The number of promoted electrons in F₂SiO from density matrices under an energy cap

F₂SiO is planar (yz), with Si–O in that order along the twofold axis z. It has Si–F = 1.59 Å, Si–O = 1.52 Å and ∠FSiO = 128°. Ĥ is the Coulomb Hamiltonian of 8 electrons (32 more are frozen) in 8 orbitals: 5b₂² 10a₁² 6b₂² 3b₁² of Hartree–Fock (RHF) in cc-pVDZ, and the 4 virtual combinations closest to the STO-3G space. Its rounded integrals define a finite-basis problem, not the continuum one. Energies are in mEh, with totals counted from E(RHF) = −562.768 Eh. The Fock levels are 5b₂ −695 (99% on F), 10a₁ −569 (79% on O), 6b₂ −494 (89% on O), 3b₁ −490 (83% on O), 4b₁ 181 (76% on Si), 11a₁ 211 (62% on Si), 7b₂ 443 (73% on Si) and 12a₁ 645 (69% on Si). Percentages are uncertified weights of orbitals on sets of like atoms and, below, of vectors in excitations i → a of the RHF determinant (only the largest are listed).

ψ is the lowest of 480 ¹A₁ states (in C₂v), and A is the number of promoted electrons, the total occupation of the orbitals that RHF leaves empty. Operators are projected on these states. Enclose ⟨A⟩ in ψ by semidefinite programs over the 337 elements of the one- and two-electron density matrices, given the electron number N, the spin S and an upper bound U on the energy. Bounds are rounded outwards. Widths are taken from the printed bounds; other table entries, intermediate steps and diagnostics use unrounded values.

The one-electron matrix of A has the rounded eigenvalues 0 (×4), 1 (×4). Filling the unrounded ones from either end with 4 pairs gives A₋ = 0 ≤ A ≤ A₊ = 8. Every state has ⟨O†O⟩ ≥ 0 for O ~ aa (D), a†a† (Q) and a†a (G), and ⟨O†O + OO†⟩ ≥ 0 for aaa (T1) and a†aa (T2). For O ~ a†a that keep its spin and spatial symmetry, the eigenstate ψ also obeys 7 Brillouin equations ⟨[Ĥ, O]⟩ = 0 (B) and, being the lowest, stability, ⟨[O†, [Ĥ, O]]⟩ ≥ 0 (St). So ⟨A⟩ lies between the extremes of A over all density matrices that pass these tests and have ⟨Ĥ⟩ ≤ U; no gap is needed. With U = −47.74, from full CI, verified dual solutions give these intervals, whose widths are in units of 0.0760, the distance from RHF's 0 to the uncertified true 0.0760:
conditions | largest block | seconds | energy ≥ | ⟨A⟩ | width
D and occupations ≤ 2 | 15 | 0.71 | −3106 | [A₋, 5.60] | 74
DQ | 15 | 0.75 | −303 | [0.00, 4.02] | 53
DQG | 22 | 1.6 | −50.4 | [0.048, 0.128] | 1.1
DQG + B | 22 | 1.7 | −50.4 | [0.048, 0.127] | 1.0
DQG + T1 + T2 | 144 | 33 | −47.86 | [0.069, 0.085] | 0.21
DQG + T1 + T2 + B | 144 | 33 | −47.86 | [0.069, 0.085] | 0.21

B removes under 3% of the DQG width. It cannot raise the energy bound, since the relaxed set is closed under orbital rotations. T1 and T2 take the distance from that bound to U from 2.66 to 0.12, for which a square-root law predicts a width of 0.08×√(0.12/2.66) ≈ 0.017; it is 0.016. Keeping occupations between 0 and 2, DQG + B gives [0.04, 0.16] without D, [0.04, 0.15] without Q and [0.00, 4.02] without G.

On states of this N and S, with the squares O†O sorted by O's spin, the DQG certificates read, with rounded multipliers, A − 0.048 ⪰ 0.00567(U − Ĥ) + squares, whose mean in ψ includes 72% from singlet G, 15% from triplet G and 7.5% from singlet Q; and 0.128 − A ⪰ 0.00945(U − Ĥ) + squares, whose mean in ψ includes 61% from singlet G, 14% from triplet G and 11% from singlet D. DQG's extreme one-electron density matrices (uncertified) differ most in:
element | of A | at the minimum | in ψ | at the maximum
3b₁–4b₁ | 0 | 0.038 | 0.060 | 0.091
4b₁ | 1 | 0.019 | 0.033 | 0.060
3b₁ | 0 | 1.981 | 1.966 | 1.940
10a₁ | 0 | 1.983 | 1.974 | 1.960
The minimum has |⟨[Ĥ, O]⟩| = 13 for the rotation of 3b₁ into 4b₁, and a violated doublet T2 condition, led by a†(5b₂) a(5b₂) a(10a₁). The maximum has |⟨[Ĥ, O]⟩| = 19 for the rotation of 3b₁ into 4b₁, and a violated doublet T2 condition, led by a†(4b₁) a(3b₁) a(11a₁).

Looser caps give these intervals, beside the extremes over genuine states under the same cap:
cap U | all ¹A₁ states (uncertified) | DQG | DQG + B | DQG + B + St
none | – | [A₋, A₊] | [A₋, 7.32] | [A₋, 5.17]
0 (RHF) | [0.00, 0.33] | [A₋, 0.36] | [A₋, 0.35] | [A₋, 0.35]
−44.2 (CISD) | [0.039, 0.126] | [0.03, 0.16] | [0.03, 0.16] | [0.03, 0.16]
−47.74 (full CI) | [0.0739, 0.0781] | [0.048, 0.128] | [0.048, 0.127] | [0.048, 0.127]

With no cap, B and St leave 65% of DQG's interval, and B alone 92%. Every other configuration has A ≥ 1, so the RHF determinant has a weight of at least 0.915 in ψ.